A strict-correlation bound on the ground state of three electrons hopping on 5 sites of a square lattice

A finite lattice model has three spin-polarized electrons, at most one per site. The sites are A (0,0), B (1,0), C (0,1), D (1,1), E (0,2):

  A B
  C D
  E

The Coulomb pair energy 60/r is rounded to w = 60, 42, 30, 27 at squared distances r² = 1, 2, 4, 5. An attraction −w to A (−90 on the site itself) gives the rounded site energies v = A −90, B −60, C −60, D −42, E −30. With n_i counting the particles on site i, the Hamiltonian is Ĥ = T + Σ v_i n_i + W, where W is the total repulsion and T hops with amplitude −t = −10 along the bonds AB, AC, BD, CD, CE. E₀ is its lowest eigenvalue.

Bounds are rounded outwards (lower ones down, upper ones up). Gaps come from the printed numbers.

The pair energies are
   B  C  D  E
A 60 60 42 30
B    42 60 27
C       60 60
D          42

Upper bounds. Without hopping, the best configuration (list of occupied sites) is ABE, with repulsion 60 + 30 + 27 = 117 and site energy −180, so E₀ ≤ −63. A trial vector from diagonalizing 10 states gives E₀ ≤ −75.105, with ⟨n⟩ = A 0.98, B 0.79, C 0.21, D 0.22, E 0.80. Gaps are relative to the 12.105 that hopping gains.

Lower bounds. For any potential u, Ĥ = (T + Σ (v_i + u_i) n_i) + (W − Σ u_i n_i). The first part describes free fermions, and is at least the sum of its lowest filled levels, which are rounded down here. The second is classical, and is at least its minimum over the 10 configurations.
1. Take u = 0. The filled levels sum to −96.284 − 63.874 − 61.000 = −221.158. The classical minimum is 114, at ADE. So E₀ ≥ −107.158 (gap 265%).
2. Take u = −v, which leaves bare hopping. The filled levels sum to −21.358 − 6.622 + 0.000 = −27.980. The classical minimum is 117 − 180 = −63, at ABE. So E₀ ≥ −90.980 (gap 131%).
3. Take the mean field of the trial occupations, Σ_{j≠i} w_ij ⟨n_j⟩, rounded and shifted: u = (20, 29, 80, 62, 0). The filled levels sum to −73.576 − 31.912 − 30.452 = −135.940. The classical minimum is 162 − 171 = −9, at BCD. So E₀ ≥ −144.940 (gap 577%).
4. Maximize over u, which is Kohn–Sham theory with the strictly correlated functional, and round: u = (33, 36, 45, 33, 0). The filled levels sum to −62.355 − 34.879 − 26.561 = −123.795. The classical minimum is 162 − 114 = 48, at ABC (tied with ABE, ADE, BCD and BCE). So E₀ ≥ −75.795 (gap 5.7%).

Before u is rounded, mixtures of the free ground states and of the classical minima share one density, A 0.97, B 0.73, C 0.24, D 0.27, E 0.79 (uncertified). The determinant of the filled levels is itself a trial state, with energy at most −74.6. The gap of 0.690 has two sources: the trial vector lies 0.256 above step 4's sum of levels and 0.434 above its classical minimum. Eight of the vector's likeliest configurations are
configuration | repulsion W | Σu | W − Σu above its minimum | probability
ABE | 60 + 30 + 27 = 117 | 69 | 0 | 0.602
ADE | 42 + 30 + 42 = 114 | 66 | 0 | 0.172
ABC | 60 + 60 + 42 = 162 | 114 | 0 | 0.153
ACD | 60 + 42 + 60 = 162 | 111 | 3 | 0.036
BCE | 42 + 27 + 60 = 129 | 81 | 0 | 0.018
ABD | 60 + 42 + 60 = 162 | 102 | 12 | 0.0093
ACE | 60 + 30 + 60 = 150 | 78 | 24 | 0.0039
CDE | 60 + 60 + 42 = 162 | 78 | 36 | 0.0027

Changing the hopping, with u optimized anew and each gap relative to that hopping's gain:
t | E₀ ≥, with u = 0 | E₀ ≥, best u | E₀ ≤ | gap
1 | −96.2 | −63.156832 | −63.156510 | 0.21%
3 | −97.3 | −64.3881 | −64.3663 | 1.6%
10 | −107.2 | −75.795 | −75.105 | 5.7%
30 | −153.3 | −125.50 | −123.02 | 4.1%
100 | −343.0 | −317.74 | −313.97 | 1.5%